The Hartree–Fock weight in the fluorenone radical anion, from energy moments

The fluorenone radical anion, C₁₃H₈O⁻, has the SMILES O=C1c2ccccc2-c2ccccc12 when neutral, whose order numbers its heavy atoms. It is held planar, with these (y, z) in Å and their images under y → −y: O1 (0, −3.09), C2 (0, −1.83), C3 (−1.16, −0.93), C4 (−2.53, −1.23), C5 (−3.46, −0.20), C6 (−3.04, 1.15), C7 (−1.67, 1.47), C8 (−0.73, 0.44). Hydrogens lie on the outer bisectors, with C–H = 1.09 Å. Ĥ is the Coulomb Hamiltonian of 15 π electrons (80 more are frozen) in 10 orbitals: π₁² π₂² π₃² π₄² π₅² π₆² π₇² π₈¹ of Hartree–Fock (ROHF) in 6-31G, and the lowest 2 of the 6 virtual π combinations closest to the STO-3G space. Its rounded integrals define a finite-basis problem, not the continuum one. Energies are in mEh, with totals counted from E(ROHF) = −571.604 Eh. The spin-averaged Fock levels are π₁ −403 (13% each on C8 and C9), π₂ −343, π₃ −315 (36% on O1), π₄ −241 (17% each on C12 and C5), π₅ −193, π₆ −187 (17% on O1), π₇ −136, π₈ 103 (31% on O1), π₉ 336 (16% each on C10 and C7) and π₁₀ 368. Percentages are uncertified weights of orbitals on atoms and, below, of vectors in excitations i → a of the ROHF determinant (only the largest are listed).

ψ is the lowest of 1660 ²B₁ states (in C₂v), with energy E₀. Bound w = |⟨Φ|ψ⟩|², for the ROHF determinant Φ, from its Lanczos coefficients a_k (diagonal) and b_k, which encode its energy moments, and a sharp floor under the second level. Bounds are rounded outwards. Widths are taken from the printed bounds; other table entries, intermediate steps and diagnostics use unrounded values.

As exceptions, (V/D)², the share of the variance and the share of the slack come from the printed numbers.

The second ²B₁ level (81% π₈ → π₉), rounded down, is β = 126. A verified Cholesky factorization of Ĥ − β plus a rank-one term proves that only ψ lies below it (this step needs the whole matrix, and is not timed below). So w is Φ's whole weight below 126. These are the heaviest excitations in ψ, each with the norm V and mean energy D of its part of ĤΦ, and the first-order weight (V/D)² (all uncertified):
excitation | coupling V | energy D | (V/D)² | weight in ψ
π₅ π₆ → π₉ π₁₀ | 37 | 818 | 0.0020 | 0.0031
π₆ π₇ → π₉ π₁₀ | 43 | 740 | 0.0034 | 0.0027
π₇² → π₁₀² | 38 | 679 | 0.0031 | 0.0021
π₄ π₅ → π₉ π₁₀ | 41 | 824 | 0.0025 | 0.0020
π₅² → π₉² | 37 | 716 | 0.0027 | 0.0019

Their V² make up 31% of the variance, b₁² = 157.27². With a₁ = 0, Cantelli's inequality gives w ≥ 126²/(126² + 157.27²) ≈ 0.390. Next, a₂ = 890.94, so the Ritz values are 445.47 ∓ √(445.47² + 157.27²) = −26.95 and 917.89. As E₀ is below the first, averaging (Ĥ − 917.89)² in Φ gives w ≤ (157.27² + 917.89²)/944.84² ≈ 0.972 (Gauss). For the other side, the pivots of the Lanczos matrix minus β start from d₁ = −126, with d₂ = 890.94 − 126 + 157.27²/126 = 961.2. Closing the chain with a* = β + b₂²/d₂ = 126 + 303.80²/961.2 = 222.0 makes β an eigenvalue, with the levels −42.3, 126 and 1029.3 (Gauss–Radau) and the lowest eigenvector (1, −0.2692, 0.3094). No spectrum with these moments has less weight below β (Chebyshev–Markov–Stieltjes), so w ≥ 1/(1 + 0.2692² + 0.3094²) ≈ 0.856.

Repeating this for 10 steps (24 ms to find a_k and b_k), the lowest levels also enclose E₀ (Lehmann, Ritz). The last column uses the uncertified w = 0.96190:
k | a_k | b_k | d_k | a* | E₀ ≥ | E₀ ≤ | w ≥ | w ≤ | width/(1 − w)
1 | 0 | 157 | −126 | −70 | −196.3 | 0 | 0.390 | 1 | 16
2 | 891 | 304 | 961 | 222 | −42.4 | −26.9 | 0.856 | 0.972 | 3.0
3 | 1264 | 531 | 1042 | 396 | −31.8 | −29.1 | 0.939 | 0.966 | 0.71
4 | 1491 | 562 | 1095 | 414 | −30.04 | −29.54 | 0.9574 | 0.9632 | 0.15
5 | 1359 | 662 | 945 | 590 | −29.77 | −29.62 | 0.9607 | 0.9626 | 0.050
6 | 1422 | 700 | 831 | 715 | −29.708 | −29.657 | 0.96153 | 0.96231 | 0.020
7 | 1436 | 709 | 721 | 822 | −29.692 | −29.671 | 0.96178 | 0.96214 | 0.0094
8 | 1420 | 735 | 598 | 1030 | −29.6877 | −29.6791 | 0.96185 | 0.96203 | 0.0047
9 | 1650 | 734 | 620 | 994 | −29.6864 | −29.6829 | 0.961877 | 0.961959 | 0.0022
10 | 1576 | 639 | 582 | 827 | −29.6858 | −29.6845 | 0.961890 | 0.961923 | 0.00087

At k = 3, 85% of the slack is in the lower bound, whose spectrum puts 0.030 at 126. The true second level has 0.00065, and the heaviest excited levels have 0.0016 at 660 (9.0% π₅ π₆ → π₉ π₁₀), 0.0013 at 666 (9.8% π₄ π₇ → π₉ π₁₀) and 0.0014 at 689 (7.0% π₅ π₆ → π₉ π₁₀), uncertified. Lowering β to 48 or 1 would leave w ≥ 0.883 or 0.624. Knowing E₀ = −29.69 would give Eckart's w ≥ 126/155.69 ≈ 0.809, and Gordon's w ≤ 1/(1 + (29.69/157.27)²) ≈ 0.966, and then [0.948, 0.963] at k = 2, [0.9596, 0.9623] at k = 3 and [0.96145, 0.96210] at k = 4.